Li²⁺ in a spherical cavity with a metal wall: local-energy bounds

In atomic units, H = −½∇² − 3/r + 2 − 0.75/(2.25 − r²) acts in the 3D continuum region r < 1.5, with ψ = 0 at r = 1.5. The last two terms are the potentials of the charge that the nucleus and the electron induce on the grounded wall. Bound E, the second level with ℓ = 1, from both sides. Levels are counted within that sector.

Bounds are rounded outwards (lower ones down, upper ones up). Gaps come from the printed numbers.

Put r = 1.5x and write the radial function as r f(x). On 0 < x < 1,
  Hf = [−(2x − 2x³)f″ − (8 − 8x²)f′ − (18 − 15x − 18x² + 18x³)f]/(9x − 9x³).
The boundary condition is f(1) = 0. Any such f with one simple node and a bounded local energy e = Hf/f is the second eigenfunction of H − e, with eigenvalue 0, so E lies between the extremes of e. The node is put at x = 6/11. For e to stay finite, f needs f′(0) = −(9/4)f(0) (the cusp), f″(1) = −(13/4)f′(1) and f″(6/11) = −(22/3)f′(6/11).

The simplest choice is f = 1337472 − 3009312x − 3128202x² + 12552633x³ − 10639772x⁴ + 2887181x⁵ = (1 − x)(6 − 11x)(222912 + 130032x − 561615x² + 262471x³). Then e = (22798956 + 13941526x − 22594169x² − 10109070x³ + 4724478x⁴)/(2006208 + 3176496x − 3884247x² − 2692296x³ + 2362239x⁴), which is least at x = 1 and greatest at x = 0, so 9.04 ≤ E ≤ 11.37.

Degree 7 allows:
  f = (1 − x)(6 − 11x)(4032 + 2352x − 7559x² − 2705x³ + 7344x⁴ − 2464x⁵) = 24192 − 54432x − 40986x² + 138145x³ + 6900x⁴ − 169387x⁵ + 122672x⁶ − 27104x⁷,
  f′ = −54432 − 81972x + 414435x² + 27600x³ − 846935x⁴ + 736032x⁵ − 189728x⁶,
  f″ = −81972 + 828870x + 82800x² − 3387740x³ + 3680160x⁴ − 1138368x⁵,
  (9x − 9x³)·Hf = 2162376x − 5051952x² − 5722752x³ + 20714183x⁴ − 6485352x⁵ − 16867711x⁶ + 12403362x⁷ + 1055942x⁸ − 2695968x⁹ + 487872x¹⁰,
  e = (360396 + 539526x − 567457x² − 579950x³ + 333230x⁴ + 132192x⁵ − 44352x⁶)/(36288 + 57456x − 46863x² − 92376x³ + 41751x⁴ + 43920x⁵ − 22176x⁶).
Expand both polynomials in x^j(1 − x)^(6 − j):
j | numerator | denominator | ratio
0 | 360396 | 36288 | 9.932
1 | 2701902 | 275184 | 9.819
2 | 7536113 | 784737 | 9.603
3 | 9753402 | 1020492 | 9.558
4 | 5989838 | 602325 | 9.945
5 | 1648980 | 167850 | 9.824
6 | 173585 | 18000 | 9.644
The denominators are positive, so f has no other zero and e is a weighted mean of the ratios. Rows 3 and 4, rounded outwards, prove 9.557 ≤ E ≤ 9.945. Subdivision sharpens that to 9.643 ≤ E ≤ 9.932, with e least at x = 1.

The next level in the sector is Δ ≈ 12.5 higher. Polynomials that share a numerical solution's node, near x = 0.5448, are fitted to flatten e about its energy. Checked exactly, they give:
degree | lower | upper | gap/Δ | seconds
7 | 9.720 | 9.770 | 0.0040 | 0.01
9 | 9.7438 | 9.7456 | 1.4e-4 | 0.02
11 | 9.744648 | 9.744694 | 3.7e-6 | 0.02
13 | 9.74466963 | 9.74467031 | 5.4e-8 | 0.04

At E ≈ 9.7447 the eigenfunction's series begins 1 − 2.25x − 1.61x² + 5.35x³ + 0.317x⁴ − 4.85x⁵, and f/24192 begins 1 − 2.25x − 1.69x² + 5.71x³ + 0.285x⁴ − 7.00x⁵. The printed f of degree 7 has ⟨r⟩ ≈ 0.8022, against 0.8035 for the eigenfunction (both uncertified). Its bounds are 0.023 Δ apart, while its mean energy is only 5.0e-6 Δ below E (from unrounded values). With the node held at 6/11, the fit of degree 13 gives only 9.706 ≤ E ≤ 9.786, a gap of 0.0064 Δ.

Local-energy bounds on the lowest level at four values of ℓ:
ℓ | lower | upper
0 | −2.826 | −2.825
1 | 2.003 | 2.004
2 | 5.378 | 5.379
3 | 9.037 | 9.038
So E lies above the lowest levels of ℓ = 0, 1, 2 and 3.